Josephson array at offset charge 1/2 on the body-centred cubic lattice: moment bootstrap

On the infinite body-centred cubic lattice, each site has a phase θ and an integer charge n = −i∂/∂θ. A site has 8 neighbours. With ν = n − 1/2 and θ_ij = θ_i − θ_j,
H = ½ Σ ν_i² + (1/12) Σ_⟨ij⟩ ν_i ν_j − 0.2 Σ_⟨ij⟩ cos θ_ij.
Bound the ground-state energy per site, e.

Bounds and proved ranges are rounded outwards (lower ends down, upper ends up). Gaps come from the rounded bounds.

A first lower bound is an uncertainty relation. Let C + iS = 0.2 Σ_j exp i(θ − θ_j) around a site, so that C² + S² ≤ 2.56. For A = ν − i(0.9)S, A†A ≥ 0 reads ν² ≥ 0.9C − 0.81S². Using 2ν_i ν_j ≥ −ν_i² − ν_j², a site's energy is at least (1/6)ν² − ½C ≥ 0.135C² − 0.35C − 0.3456, so e ≥ −0.573. Using instead ν² ≥ 1/4 and C ≤ 1.6 gives −91/120.

Trial states give the upper bounds −0.235 from a mean-field product with ⟨n⟩ = 0.50 and |⟨exp iθ⟩| = 0.78; −0.240 from a product of clusters of 4 sites.

The bootstrap works with the moments of a large periodic lattice's ground state, which stays a ground state when averaged over the space group, complex conjugation, the global phase and (θ, ν) → (−θ, −ν). Let 1 be a neighbour of site 0, and average over the choices. Products are Weyl-ordered. Then
e = ½⟨ν²⟩ + (1/3)⟨ν₀ν₁⟩ − 0.8⟨cos(θ₀ − θ₁)⟩.
Minimizing this under constraints that the ground state obeys gives a lower bound. For any operators O, the matrix ⟨O†O′⟩ is positive (positivity), and ⟨[H, O]⟩ = 0 (stationarity). As no O can lower the energy, the matrix G(O, O′) = ½⟨O†[H, O′] + O′†[H, O]⟩ is positive too (stability). For example,
G(ν, ν) = 0.8⟨cos(θ₀ − θ₁)⟩
G(exp(iθ), exp(iθ)) = 1/2

The first rung is positivity for the operators 1, ν₀, and ν_j and exp ±iθ_0j for the 8 neighbours j of site 0. Later rungs add stationarity and stability, which grow with the moments in use, and these groups of operators (not counting any that the first rung has):
phases (9 operators): exp iθ within one step
two-step (108 operators): exp iθ_ik for two-step paths ijk that contain site 0
doubles (16 operators): exp 2iθ_ij on bonds at site 0
kicks (50 operators): exp iθ_i times 1, ν_i, ν_j or exp iθ_ij on the same bonds
currents (32 operators): ν_i exp ±iθ_ij there
integers: ⟨O†N(N − 1)O′⟩ is positive for phase factors O, as N = n₀ or n₀ + n_j is a whole number
Each dual certificate is checked in interval arithmetic. Its residual is controlled by a priori bounds from ⟨ν²⟩ ≤ 6.1, which holds because e is at most the energy of n = 0.

Each row keeps the earlier constraints. Where there was a choice, the first column shows the gap that each candidate would leave, and the best was taken. Gaps to −0.240 are relative to the best trial state's gain over the state n = 0, which is 5/24 + 0.240 ≈ 0.448.
gap if added | added | moments | largest matrix | e ≥ | gap | seconds (other candidates excluded)
– | first rung | 13 | 26 | −0.371 | 29% | 0.02
phases 29%, two-step 21%, doubles 18%, kicks 15%, currents 16%, integers 29%, stationarity 29%, stability 29% | kicks | 40 | 50 | −0.309 | 15% | 0.06
phases 15%, two-step 15%, doubles 15%, currents 15%, integers 15%, stationarity 15%, stability 14% | stability | 337 | 50 | −0.302 | 14% | 0.5
phases 14%, two-step 13%, doubles 14%, currents 13%, integers 14%, stationarity 13% | two-step | 462 | 134 | −0.299 | 13% | 1
phases 13%, doubles 13%, currents 12%, integers 13%, stationarity 13% | currents | 870 | 166 | −0.295 | 12% | 7
phases 12%, doubles 11%, integers 12%, stationarity 12% | doubles | 1000 | 182 | −0.291 | 11% | 9
phases 11%, integers 11%, stationarity 11% | stationarity | 1000 | 182 | −0.288 | 11% | 12
phases 11%, integers 11% | phases | 1000 | 182 | −0.288 | 11% | 8
– | integers | 1253 | 182 | −0.288 | 11% | 11
The last rung has 29 stationarity equations. Its gap is 12% without doubles, 12% without currents and still 11% without any one of stability, two-step, stationarity, integers, phases or kicks.

Some optimal moments of the first and last rungs follow. They are uncertified, and quantities at an optimum use their unrounded values. Extremizing a moment on the last rung, with the energy held below the best trial state's, proves a range for it. A dash marks a first-rung moment that isn't in e, or a range that wasn't calculated.
moment | first rung | last rung | proved range
⟨ν²⟩ | 0.33 | 0.51 | 0.38 to 0.89
⟨cos(θ₀ − θ₁)⟩ | 0.65 | 0.64 | 0.50 to 0.70
⟨ν₀ν₁⟩ | −0.04 | −0.09 | −0.47 to −0.0007
⟨cos(2θ₀ − 2θ₁)⟩ | – | 0.159 | –
In all, −0.288 ≤ e ≤ −0.240. Fitted to the last rung's moments, the operator A ≈ ν₀ − 0.22i Σ_j sin θ_0j + 0.055i Σ_j sin 2θ_0j has ⟨A†A⟩ = 0.012 before rounding, against 0.51 for its first term alone, so its square is a nearly tight constraint.

With kicks, stability, two-step, currents and doubles added, at other Josephson couplings:
factor | e ≥ | trial state's e | ⟨ν²⟩
1/4 | −0.011 | 0.041 | 0.003 to 0.44
1/2 | −0.074 | −0.022 | 0.01 to 0.66
2 | −0.841 | −0.780 | 0.56 to 1.23
4 | −2.093 | −2.010 | 0.92 to 1.61